Choosing N-representability conditions beyond P, Q and G: 12 electrons in 8 orbitals of nitrous acid with its O1–H bond stretched to 1.95 Å

Nitrous acid (HNO₂, SMILES ON=O, with its heavy atoms numbered from the left), with its O1–H bond stretched from 0.99 to 1.95 Å. It lies in the xy plane. Bond lengths in Å: O1–N 1.33. We keep 12 electrons in 8 atom-centred combinations of RHF/6-31G orbitals, and freeze the other 12. They are 1 = sp(O1→N), 2 = sp(N→O1), 3 = s(O1), 4 = sp(N), 5 = sp(O1→H), 6 = s(H), 7 = p(O3), 8 = pz(O1).

H = Σ h_pq E_pq + ½ Σ (pq|rs)(E_pq E_rs − δ_qr E_ps), where E_pq = a_p†a_q + b_p†b_q, and a and b annihilate up and down electrons. Our bounds are for this finite model, defined by these rounded integrals, with h_pq = h_qp, (pq|rs) = (qp|rs) = (rs|pq) and all others zero. Repulsion integrals under 8 were replaced by their mean field. All energies are in millihartree.
h11 = −6704, h22 = −5688, h33 = −6409, h44 = −5061, h55 = −6262, h66 = −3082, h77 = −4046, h88 = −6033, h12 = −507, h13 = −389, h14 = 16, h15 = −229, h16 = −22, h17 = −11, h23 = −111, h24 = −373, h25 = −132, h26 = −7, h27 = 114, h34 = −8, h35 = −219, h36 = −38, h37 = −17, h45 = 62, h46 = −23, h47 = −79, h56 = 31, h57 = 21, h67 = 3
(11|11) = 994, (11|22) = 533, (11|33) = 764, (11|44) = 384, (11|55) = 774, (11|66) = 260, (11|77) = 257, (11|88) = 741, (22|22) = 927, (22|33) = 385, (22|44) = 685, (22|55) = 432, (22|66) = 206, (22|77) = 378, (22|88) = 444, (33|33) = 885, (33|44) = 307, (33|55) = 706, (33|66) = 258, (33|77) = 216, (33|88) = 707, (44|44) = 835, (44|55) = 321, (44|66) = 172, (44|77) = 334, (44|88) = 347, (55|55) = 849, (55|66) = 303, (55|77) = 259, (55|88) = 682, (66|66) = 667, (66|77) = 200, (66|88) = 256, (77|77) = 817, (77|88) = 255, (88|88) = 712
(12|12) = 14, (13|13) = 95, (15|15) = 66, (18|18) = 58, (23|23) = 10, (24|24) = 68, (28|28) = 11, (35|35) = 92, (38|38) = 115, (58|58) = 49
(11|12) = 12, (11|13) = 81, (11|14) = −42, (11|15) = 38, (11|16) = 13, (11|23) = 10, (11|24) = 58, (11|25) = 8, (11|27) = 9, (11|45) = −11, (11|56) = −23, (22|12) = 27, (22|13) = 60, (22|14) = 10, (22|15) = 40, (22|23) = −57, (22|24) = 52, (22|25) = −8, (22|27) = 20, (22|34) = −13, (33|12) = −16, (33|13) = −29, (33|14) = −35, (33|15) = −37, (33|16) = 11, (33|23) = 35, (33|24) = 40, (33|35) = −39, (33|56) = −21, (44|13) = 44, (44|14) = 24, (44|15) = 13, (44|23) = −36, (44|24) = −8, (44|25) = −23, (44|26) = −10, (44|27) = 10, (44|34) = −12, (44|35) = −12, (55|14) = −36, (55|15) = 41, (55|23) = 15, (55|24) = 36, (55|25) = 14, (55|35) = 70, (55|45) = −8, (55|56) = −18, (66|13) = −18, (66|14) = −9, (66|25) = 9, (66|35) = 33, (66|36) = −11, (66|46) = −11, (77|13) = 14, (77|15) = 18, (77|17) = −9, (77|23) = −19, (77|24) = −22, (77|35) = 9, (77|67) = 13, (88|13) = 31, (88|14) = −30, (88|15) = 18, (88|16) = 8, (88|23) = 13, (88|24) = 41, (88|35) = 17, (88|56) = −17
(12|13) = 15, (12|15) = 8, (12|24) = 13, (13|15) = 13, (13|23) = −14, (13|24) = 10, (13|34) = −8, (13|35) = −38, (15|35) = 20, (18|38) = 38, (18|58) = 15, (24|45) = −9, (25|35) = 8, (28|38) = 11, (38|58) = 32

How cheaply can we bound the energy E of the lowest singlet to within 0.15? The variational 2-RDM (two-electron reduced density matrix) lower bound, or bootstrap, is a semidefinite program. Its unknowns are the one- and two-body moments (expectation values), and it minimizes ⟨H⟩ under conditions that the true state meets. The moments that it finds, the minimizer, need not be those of any state. They can be taken real, and averaged over spin rotations and the changes of orbitals' signs that leave H unchanged. We start with the sum rules ⟨N⟩ = 12, ⟨E_pq N⟩ = 12⟨E_pq⟩ and ⟨S²⟩ = 0, and with ⟨O†O⟩ ≥ 0 for every O that removes two electrons (the P condition), adds two (Q) or moves one (G). At each step we try further conditions, going on to larger ones, up to a limit, if none gains much. We shortlist them by their results, and from that list keep the cheapest that meets the target, or else the cheapest that gains at least two thirds as much as the best.

For orbital 1, say, α1 = a1†a1, β1 = b1†b1, α1′ = 1 − α1, n1 = E11, m1 = 2 − n1, q1 = n1 − 1, S1 is its spin, and z1 and s1 project on zero and single occupation. A configuration lists the number of electrons in each orbital. The upper bound comes from a trial state, here the lowest singlet eigenvector, at −38342.016. Its main configurations, with their weights rounded down, are 11221122 32.5%, 20221122 15.2%, 11222022 7.3%, 02221122 7.0%, 11212122 5.3%, 10222122 3.9%. Numbers are computed in floating point unless they are called proved. Proved bounds are rounded outwards. Unproved energies and gains can be off by 1 in their last digit, as we round them so that they add up. Working uses the printed numbers, an expectation value given without working uses the unrounded moments, and a 0 may be a small number rounded.

Step 1. P, Q and G give −38346.546, which leaves a gap of 4.530. We show a few of the moments, rounded, in units of 10⁻⁴. We mostly pick ones that differ a lot from the trial state's, or that a test below depends on.
moment | meaning | trial state | minimizer
z8 | pz(O1) empty | 5 | 11
S1·S6 | spin correlation of sp(O1→N) and s(H) | −809 | −914
S2·S5 | spin correlation of sp(N→O1) and sp(O1→H) | −392 | −485
S2·S6 | spin correlation of sp(N→O1) and s(H) | −21 | 92
S6·S8 | spin correlation of s(H) and pz(O1) | 0 | −10
E24 | an electron from sp(N) to sp(N→O1) | 392 | 390
E18² | a pair from pz(O1) to sp(O1→N) | −150 | −235
Against the trial state, the minimizer changes the terms of H that move no electrons by −4.51. Among the others, it saves most on moving an electron from sp(N) to sp(N→O1) (−0.57), then a pair from pz(O1) to sp(O1→N) (−0.49), then a pair from s(O1) to sp(O1→N) (−0.49).

Erdahl's T1 condition is ⟨O†O + OO†⟩ ≥ 0 for any sum O of products of three annihilators. The three-body terms cancel. T2 is like T1, but for products of a creator followed by two annihilators. The negative eigenvalues of the whole T1 matrix, over spin orbitals, add up to −331 in those units, with most weight on products of the orbitals 566 (10%), 125 (8%), 112 (7%) and 124 (6%). Those of T2 add up to −3520, led by 6†12 (3%), 6†25 (3%), 5†16 (2%) and 5†56 (2%).

To find the numbered tests, we scan thousands of simple inequalities at the minimizer, and pick a few that it breaks, favouring short ones with a large estimated gain.

(1) The spin of pz(O1) can't pair fully with sp(O1→H) and s(H) at once. They have spin j ≤ 1, and its product with a spin ½ is at least −(j + 1)/2. So S8·(S5 + S6) ≥ −s8.
⟨s8 + S5·S8 + S6·S8⟩ = 4 + 0 + (−10) = −6, which is impossible. The trial state gives 0.

(2) An odd number of electrons in s(H) leaves a net spin. With Y = q6 and T = S6 + 2 S8, Y + 2Tz is odd, so its square is at least 1, and averaging over rotations gives 3Y² + 4T² ≥ 3.
⟨Y²⟩ = ⟨1 − s6⟩ = 10000 − 8298 = 1702
⟨T²⟩ = ⟨¾ s6 + 3 s8 + 4 S6·S8⟩ = ¾(8298) + 3(4) + 4(−10) = 6195.5
⟨3Y² + 4T² − 3⟩ = 3(1702) + 4(6195.5) − 30000 = −112, which is impossible. The trial state gives 0.

T2′ extends T2 by letting each of its two squares add its own single annihilators, on any of the same orbitals, to O. Braces limit O to some orbitals. Three sets in braces give the orbitals for each of O's three factors. We can ask that a few orbitals have a positive reduced density matrix, with only the electron numbers and spins that the other orbitals can complete. Its higher moments are new unknowns, shared with any other condition on those orbitals.
A condition's cost is its number of Lagrange multipliers: one for an equation or inequality, and r(r + 1)/2 for each spin block with r rows, which makes 6304 for P, Q and G. Its least eigenvalue is that of its matrix at the current minimizer, in the moments' units, with a row for each distinct product of operators. Its gain is the rise in the bound when we add it and solve again. A density matrix has a row for each allowed state. Higher moments are chosen to make the least eigenvalue as large as possible, even where kept conditions share them.
To search for good orbitals for a type of condition, we estimate the gains of many choices, solve with up to three of the most promising, and list the best. Other candidates may just take the orbitals of a numbered test. In all we solve with 23 conditions, and list 12. From a long list like this one we also drop some at random, but never the best of all.
condition | cost | least eigenvalue | gain
(2) alone | 1 | – | 0.072
(2) for every choice of orbitals | 56 | – | 0.072
density matrix of {5,6,8} | 91 | −0.53 | 0.075
density matrix of {1,5,6,8} | 507 | −1.0 | 0.490
T2′ on {5,6,8} | 606 | −4.6 | 0.074
T2 on {1,2,4,5,7}†{6}{1,4,5,6,7} | 1245 | −33 | 0.301
T1 on {1,2,4,5,6,7} | 2695 | −29 | 0.322
T2′ on {5,6,7,8} | 2928 | −4.8 | 0.075
T2 on {1,2,4,5,6,7}†{1,5,6}{2,5,6} | 4236 | −31 | 0.366
T1 on {1,2,3,4,5,6,7} | 6958 | −35 | 0.756
T2 on {1,2,4,5,6,7}†{1,5,6}{1,2,4,5,6} | 9486 | −46 | 0.792
T2′ on {1,2,4,5,6} | 10455 | −48 | 0.788
We keep T1 on {1,2,3,4,5,6,7}, and the gap falls to 3.774.

Step 2.
moment | meaning | trial state | minimizer
z8 | pz(O1) empty | 5 | 16
S2·S5 | spin correlation of sp(N→O1) and sp(O1→H) | −392 | −461
S2·S6 | spin correlation of sp(N→O1) and s(H) | −21 | 66
S6·S8 | spin correlation of s(H) and pz(O1) | 0 | −12
E18² | a pair from pz(O1) to sp(O1→N) | −150 | −274

The negative eigenvalues of T1 add up to −66, led by 122 (14%), 112 (13%), 224 (9%) and 124 (8%). Those of T2 add up to −2344, led by 2†12 (2%), 5†56 (2%), 6†25 (2%) and 6†12 (2%).

(3) The spin of pz(O1) can't pair fully with s(H) and p(O3) at once. They have spin j ≤ 1. So S8·(S6 + S7) ≥ −s8.
⟨s8 + S6·S8 + S7·S8⟩ = 5 + (−12) + 0 = −7, which is impossible. The trial state gives 0.

(4) W = S6·S8 − S4·S8 vanishes unless pz(O1) has an unpaired electron. If only orbital 6 has one too, W ≥ −¾, and if only 4 has, W ≥ −¼. If both have, W is 0 in the quartet and ±½√3 in the doublets. So, rounding down, W ≥ −⅞ s8.
⟨⅞ s8 + S6·S8 − S4·S8⟩ = ⅞(5) + (−12) − 4 ≈ −11.6, which is impossible. The trial state gives 0.

Doublet or quartet limits O to that spin.
We solve with 9 conditions, and list 8.
condition | cost | least eigenvalue | gain
(4) alone | 1 | – | 0.054
density matrix of {6,7,8} | 91 | −0.64 | 0.087
density matrix of {4,6,8} | 91 | −0.69 | 0.069
density matrix of {4,6,7,8} | 507 | −0.40 | 0.134
T2 on {1,2,5,6,7} | 9150 | −20 | 0.287
T2 on {1,2,4,5,6,7}†{1,5,6}{1,2,4,5,6} | 9486 | −20 | 0.343
quartet T2 on {1,2,3,4,5,7}†{1,3,4,5,6,7,8}{2,3,4,5,6,7,8} | 14196 | −16 | 1.476
all of T1 | 15792 | −13 | 0.418
We keep quartet T2 on {1,2,3,4,5,7}†{1,3,4,5,6,7,8}{2,3,4,5,6,7,8}, and the gap falls to 2.298.

Step 3. The unit is now 10⁻⁵.
moment | meaning | trial state | minimizer
m8 | holes in pz(O1) | 90 | 241
z8 | pz(O1) empty | 45 | 106
S2·S6 | spin correlation of sp(N→O1) and s(H) | −208 | 26
E13 | an electron from s(O1) to sp(O1→N) | −909 | −786
E68E84 | electrons from pz(O1) to s(H) and from sp(N) to pz(O1) | 15 | −95

The negative eigenvalues of T1 add up to −419, led by 122 (19%), 112 (17%), 224 (10%) and 124 (9%). Those of T2 add up to −7713, led by 6†12 (3%), 5†66 (3%), 6†56 (3%) and 2†66 (2%).

(5) This tests the amplitude for moving an electron from sp(N) to s(H) with the T2 operators u = b8†a6a8, v = b8†a4a8 and w = b8†a7a8, writing (u,v) for ⟨u†v + vu†⟩.
(u,u) = ⟨α6α8β8′ + α6′α8′β8⟩ = ⟨½ m8 − z8 + ⅔ S6·S8⟩ = ½(241) − 106 + ⅔(−21) = 0.5
(v,v) = ⟨α4α8β8′ + α4′α8′β8⟩ = ⟨½ m8 − z8 + ⅔ S4·S8⟩ = ½(241) − 106 + ⅔(−1) ≈ 13.8
(w,w) = ⟨α7α8β8′ + α7′α8′β8⟩ = ⟨½ m8 − z8 + ⅔ S7·S8⟩ = ½(241) − 106 + ⅔(−4) ≈ 11.8
(u,v) = ⟨−a6†a4α8′ + a6†a4β8′⟩ = ⟨⅙ E64m8 − ⅓ E68E84⟩ = ⅙(−52) − ⅓(−95) = 23
(u,w) = ⟨−a6†a7α8′ + a6†a7β8′⟩ = ⟨⅙ E67m8 − ⅓ E68E87⟩ = ⅙(16) − ⅓(58) ≈ −16.7
(v,w) = ⟨−a7†a4α8′ + a7†a4β8′⟩ = ⟨⅙ E74m8 − ⅓ E78E84⟩ = ⅙(65) − ⅓(32) ≈ 0.2
For O = 2u − v + w, (O,O) = 4(0.5) + 13.8 + 11.8 − 4(23) + 4(−16.7) − 2(0.2) ≈ −132, which is impossible. The trial state gives 0.

A triangle inequality says that the probabilities of an occupation pattern on three spin orbitals and of its opposite have a nonnegative sum.
We solve with 9 conditions, and list 8.
condition | cost | least eigenvalue | gain
density matrix of {4,6,7,8} | 507 | −3.1 | 0.053
all triangle inequalities | 1120 | 0.57 | 0.000
T2 on {4,6,7,8} | 2380 | −29 | 0.014
doublet T1 | 14196 | −88 | 0.321
all of T1 | 15792 | −88 | 0.321
T2 on {1,2,4,5,6,8}†{1,2,4,5,6}{1,2,4,5,6,8} | 26250 | −41 | 0.057
T2′ on {1,2,4,5,6,7} | 30201 | −231 | 0.639
T2 on {1,2,3,4,5,6,7}†{1,2,3,5,6,7}{2,3,4,5,6,7} | 65163 | −272 | 1.249
We keep T2 on {1,2,3,4,5,6,7}†{1,2,3,5,6,7}{2,3,4,5,6,7}, and the gap falls to 1.049.

Step 4. The unit is now 10⁻⁴.
moment | meaning | trial state | minimizer
m8 | holes in pz(O1) | 9 | 26
q5m8 | excess electrons in sp(O1→H) times holes in pz(O1) | 5 | 25
S2·S6 | spin correlation of sp(N→O1) and s(H) | −21 | −12
E13 | an electron from s(O1) to sp(O1→N) | −91 | −85
E18² | a pair from pz(O1) to sp(O1→N) | −150 | −222
Against the trial state, the minimizer changes the terms of H that move no electrons by −0.82. Among the others, it saves most on moving a pair from pz(O1) to sp(O1→N) (−0.41), then an electron from s(O1) to sp(O1→N) (−0.31), then an electron from sp(N) to sp(O1→N) (−0.17).

The negative eigenvalues of T1 add up to −10, led by 122 (30%), 112 (23%), 224 (7%) and 124 (7%). Those of T2 add up to −121, led by 2†12 (4%), 8†24 (3%), 8†28 (3%) and 8†88 (3%).

We solve with 6 conditions, and list 5.
condition | cost | least eigenvalue | gain
density matrix of {1,2,3,5} | 507 | −0.02 | 0.006
all triangle inequalities | 1120 | 0.17 | 0.000
all of T1 | 15792 | −3.4 | 0.080
T2′ on {1,2,3,4,5,6} | 30201 | −2.2 | 0.117
T2′ on {1,2,4,5,6,7} | 30201 | −0.64 | 0.054
The last addition has cut the gain of T2′ on {1,2,4,5,6,7} from 0.639 to 0.054. We keep all of T1, and the gap falls to 0.969.

In one more step we solve with 2 conditions, but find none that narrows the gap, so we stop.

These four additions cost 102109, and fall short of the target. Leaving out each addition in turn would lose 0.000, 0.000, 1.008 and 0.080. For comparison, P, Q and G would leave 3.356 with all of T1 at a cost of 15792, or 0.176 with all of T2′ at a cost of 164856.

For the conditions that we kept, the Lagrange multipliers write H as a constant plus terms with nonnegative expectation values (a sum-of-squares certificate, too long to print). Rounding them and the trial state, checking in exact arithmetic and rounding the result outwards proves −38342.986 ≤ E ≤ −38342.016.
Evaluating the certificate in the trial state shows where the remaining gap is, rounded so as to add up: 0.169 in Q, 0.281 in G, 0.439 in T2 on {1,2,3,4,5,6,7}†{1,2,3,5,6,7}{2,3,4,5,6,7} and 0.080 in all of T1. The other conditions have under 0.001 each.